One qubit and two modes with longitudinal and anisotropic coupling

With Pauli matrices X, Y, Z and untruncated oscillators a and b, in units of a's quantum,
H = Z + a†a + 2b†b + 0.8Z(a + a†) + [(0.4X + 0.2iY)b† + h.c.].
Bound the ground energy E from below, by sums of squares and by constraints on the ground state's moments.

Bounds are rounded outwards (lower ones down, upper ones up). Gaps and percentages come from the printed numbers, unless stated otherwise.

H is real and commutes with Z(−1)^(b†b). A Ritz state with up to 10 quanta gives E ≤ −1.69798346, which is S ≈ 0.698 below the uncoupled level at −1.000. Dropping the squares A†A with A = 0.8Z + a and 2A†A with A = 0.2X + 0.1iY + b leaves −0.74 + 1.08Z, so E ≥ −1.8200, a gap of 0.17 S.

Any other squares A†A may be dropped too, if what remains acts on the qubit alone. Letting A combine a, a†, b, b† and qubit operators of the same symmetry gives −1.7305, closing 73% of that gap. Further terms in A, the best pair first, with the runners-up in brackets:
iYa and iYa†: −1.7036, 95% closed (in their place, the pair with iYb would reach about −1.7036 and that with Xa −1.7038).
Xa and Xa†: −1.69895, 99% closed (in their place, the pair with Zb would reach about −1.70161 and that with Xb −1.70245).
Zb and Zb†: −1.69817, 99.8% closed (in their place, the pair with Xb would reach about −1.69894 and that with iYb −1.69895).

Pruned and rounded, such a certificate is H = R + Σ Qᵢⱼvᵢ†vⱼ, with Q positive semidefinite and given by its lower triangle:
v = (X, iY, b, b†, Xa, Xa†, iYa, iYa†, Zb),
Q = [0.924; −0.441, 0.623; 0.118, 0.038, 0.98; 0.168, −0.129, 0, 0.039; −0.271, −0.103, −0.026, −0.002, 0.41; 0.211, −0.167, 0.001, 0.046, −0.029, 0.06; −0.317, −0.104, −0.026, −0.048, 0.059, −0.029, 0.47; −0.213, 0.164, −0.024, −0.046, 0.029, −0.059, 0.029, 0.06; 0.033, 0.114, 0, 0, −0.02, −0.024, −0.02, 0.001, 0.981].
Expanding reproduces H's terms with oscillators, for example:
Za: 0.317 + 0.213 + 0.103 + 0.167 = 0.8
Xb: 0.118 + 0.168 + 0.114 = 0.4
iYb: −0.033 − 0.038 − 0.129 = −0.2
a†a: 0.41 + 0.06 + 0.47 + 0.06 = 1
b†b: 0.98 + 0.039 + 0.981 = 2
a: −0.271 + 0.211 − 0.104 + 0.164 = 0
a²: −0.029 + 0.029 = 0
Za²: −0.029 + 0.029 = 0
Za†a: −2·0.059 + 2·0.059 = 0
Xab: 0.001 − 0.002 + 0.001 = 0
What remains is R = −1.706, so E ≥ −1.706. This short version closes 93% of the first gap.

Allowing every A that is linear in the oscillators is the same as minimizing ⟨H⟩ over moments of degree 2 with all ⟨A†A⟩ ≥ 0, and gives −1.69817. An eigenstate also has ⟨[H, O]⟩ = 0, which that optimum violates. For example, with shares from unrounded bounds:
[H, Xb] = −0.4 + 0.2Z − 2Xb + 2iYb + 1.6i(Yab + Ya†b) − 0.4(Zb² − Zb†b) has the mean 0.0016. Imposed alone, it closes under 1% of what is left.
[H, iYb] = 0.2 − 0.4Z + 2Xb − 2iYb + 1.6(Xab + Xa†b) − 0.8(Zb² + Zb†b) has the mean −0.0014. Imposed alone, it closes under 1% of what is left.
[H, Za] = −0.8 − Za + 0.4(Xab − Xb†a) − 0.8i(Yab + Yb†a) has the mean 5.2e-4. Imposed alone, it closes under 1% of what is left.
A ground state has ⟨O†[H, O]⟩ ≥ 0 as well, since O cannot lower its energy. The cases that limit the fourth moments are
O = a²: ⟨1.6Za†²a + 2a†²a²⟩ ≤ 0.
O = ab: ⟨0.4Xa†b†a + 0.2iYa†b†a + 0.8Za†b†b + 3a†b†ab⟩ ≤ 0.
O = b²: ⟨0.8Xb†²b + 0.4iYb†²b + 4b†²b²⟩ ≤ 0.

In the table O runs over the products whose commutator fits the degree, and ⟨Oᵢ†[H, Oⱼ]⟩ is a positive matrix.
constraints | moments | lower bound | gap/S | time
degree 2: squares | 17 | −1.69817 | 2.7e-4 | 10 ms
and [H, O] | 17 | −1.69817 | 2.7e-4 | 20 ms
and O†[H, O] | 17 | −1.69817 | 2.7e-4 | 20 ms
degree 4: squares alone | 75 | −1.69817 | 2.7e-4 | 30 ms
and O†[H, O] for O = a², ab, b² | 75 | −1.6979860 | 3.6e-6 | 40 ms
and [H, O] | 75 | −1.6979846 | 1.6e-6 | 40 ms
and O†[H, O] | 75 | −1.69798347* | 1.4e-8 | 50 ms
*Proved, but the solver was too inaccurate to tell whether these constraints give more.
Squares of degree 4 alone gain nothing, as their quartic terms cannot cancel. The solver's residuals are bounded with the ground state's ‖aᵏψ‖ ≤ 0.8ᵏ and ‖bᵏψ‖ ≤ 0.3ᵏ, which follow from taking those powers for O. Maximizing ⟨H⟩ under the last row's constraints gives E ≤ −1.6979833 with no trial state.

With ⟨H⟩ held below the Ritz bound, the sixth row encloses these moments of the equal mixture of ground states:
moment | first row's optimum (uncertified) | proved
⟨Z⟩ | −0.980 | [−0.9804, −0.9803]
⟨Za⟩ | −0.774 | [−0.7736, −0.7735]
⟨Xb⟩ | −0.097 | [−0.0970, −0.0969]
⟨iYb⟩ | 0.095 | [0.0950, 0.0951]
⟨a²⟩ | 0.619 | [0.6188, 0.6189]
⟨a†a⟩ | 0.616 | [0.6156, 0.6157]
⟨b†b⟩ | 0.010 | [0.0099, 0.0100]